Casimir bounds for Cr₈Cu₃ as an 11-site fragment of the honeycomb lattice

Sites 1…7, 11 are Cr³⁺ (s = 3/2); sites 8, 9, 10 are Cu²⁺ (s = 1/2). H = Σ J Sᵢ·Sⱼ over 11 bonds (model values, cm⁻¹):
J = −20 on 8–10, 9–10
J = 12 on 1–2, 2–3, 2–4, 3–5, 4–6, 5–7, 6–7
J = 10 on 7–9, 9–11
Bound E₀, the lowest of its 524,288 energies, by splitting H into solvable pieces.

Bounds are rounded outwards (lower ones down, upper ones up). Gaps, the slack and its shares come from the printed numbers.

If H is a sum of pieces, E₀ is at least the sum of their lowest eigenvalues. S(A) sums the spins on the sites A, so S(A)² = Σ s(s+1) + 2Σ Sᵢ·Sⱼ. Two such spins of sizes a and b, coupled to c (written a ⊗ b → c), have S(A)·S(B) = [c(c+1) − a(a+1) − b(b+1)]/2. Images are under (3 4)(5 6).

Minimizing each bond, E₀ ≥ −7×12×(3/2)×(3/2 + 1) − 2×10×(1/2)×(3/2 + 1) − 2×20×(1/2)×(1/2) = −350. That would need S₂·S(1,3,4) = −3×3.75 = −11.25, below its minimum −8.25.

A star is a site with some of its neighbours. A linear program shares the couplings among stars:
  12 S₂·S(1,3,4) ≥ −12×(3/2)×(9/2 + 1) = −99
  12 S₅·S(3,7) ≥ −12×(3/2)×(3 + 1) = −72; likewise S₆·S(4,7)
  10 S₉·S(7,11) ≥ −10×(1/2)×(3 + 1) = −20
  −20 S₈·S₁₀ ≥ −20×(1/2)×(1/2) = −5
  −20 S₉·S₁₀ ≥ −20×(1/2)×(1/2) = −5
So E₀ ≥ −99 − 2×72 − 20 − 5 − 5 = −273.

Any state's mean energy bounds E₀ from above. A collinear state with 2, 5, 6, 8, 9, 10 down satisfies every bond and gives −7×27 − 2×7.5 − 2×5 = −214. In a coupled state Sᵢ acts as gᵢS(A) (projection theorem), with g = 1 at first. Joining A to B adds the energy K times the product S(A)·S(B), where K = Σ J gᵢgⱼ over the bonds between them:
  Align S(1,3,4) to 9/2: g = 1/3.
  Align S(5,6) to 3: g = 1/2.
  Align S(8,9,10) to 3/2: g = 1/3, inner bonds −2×20×0.25 = −10.
  S(1,3,4) with S₂, 9/2 ⊗ 3/2 → 3: product (12 − 24.75 − 3.75)/2 = −8.25, K = 3×12×(1/3) = 12, energy −99; g scales by (24.75 − 8.25)/12 = 11/8 and −3/8.
  S(1,2,3,4) with S₇, 3 ⊗ 3/2 → 9/2: product (24.75 − 12 − 3.75)/2 = 4.5, K = 0, energy 0; g scales by (12 + 4.5)/24.75 = 2/3 and 1/3.
  S(1,2,3,4,7) with S(5,6), 9/2 ⊗ 3 → 3/2: product (3.75 − 24.75 − 12)/2 = −16.5, K = 2×12×(11/36)×(1/2) + 2×12×(1/3)×(1/2) = 23/3, energy −126.5; g scales by (24.75 − 16.5)/3.75 = 11/5 and −6/5.
  S(1…7) with S₁₁, 3/2 ⊗ 3/2 → 3: product (12 − 3.75 − 3.75)/2 = 2.25, K = 0, energy 0; g scales by 1/2 and 1/2.
  S(1…7,11) with S(8,9,10), 3 ⊗ 3/2 → 3/2: product (3.75 − 12 − 3.75)/2 = −6, K = 10×(1/3)×(11/30) + 10×(1/3)×(1/2) = 26/9, energy −52/3.
So E₀ ≤ −10 − 99 − 126.5 − 52/3 = −1517/6, with S = 3/2.

method | certified E₀ | relative gap to −261.85
11 bonds | ≥ −350.00 | 34%
+ 17 stars | ≥ −273.00 | 4.3%
+ mixtures of S(A)², S(B)², S(A)·S(B) on pairs, ≤ 6 connected sites, stars or bicliques (0.5 s) | ≥ −273.00 | 4.3%
SDP, ⟨O†O⟩ ≥ 0 for O linear in the spins (39 moments, <0.1 s) | ≥ −378.55 | 45%
SDP, O quadratic (841 moments, 0.8 s) | ≥ −263.10 | 0.48%
collinear | ≤ −214.00 | 18%
coupled | ≤ −252.83 | 3.4%
matrix-product state (80 multiplets kept, S = 3/2, 1 s) | ≤ −261.85 | 0

Uncertified ⟨Sᵢ·Sⱼ⟩, averaged over images, in the matrix-product state (coupled state in brackets): −2.86 (−2.75) on 1–2, −2.58 (−2.75) on 2–3, −2.94 (−2.52) on 3–5, −2.78 (−2.75) on 5–7, −0.75 (−0.73) on 7–9, 0.25 (0.25) on 8–10, 0.24 (0.25) on 9–10, −1.08 (−1.00) on 9–11. The last split's slack, −261.85 + 273 = 11.15, divides among its pieces by how far their means in that state (from unrounded correlations) exceed their minima:
piece | mean | minimum | share with images
12 S₅·S(3,7) | −68.7 | −72 | 59%
12 S₂·S(1,3,4) | −96.24 | −99 | 25%
10 S₉·S(7,11) | −18.3 | −20 | 15%
−20 S₉·S₁₀ | −4.89 | −5 | 1%
−20 S₈·S₁₀ | −4.991 | −5 | <0.5%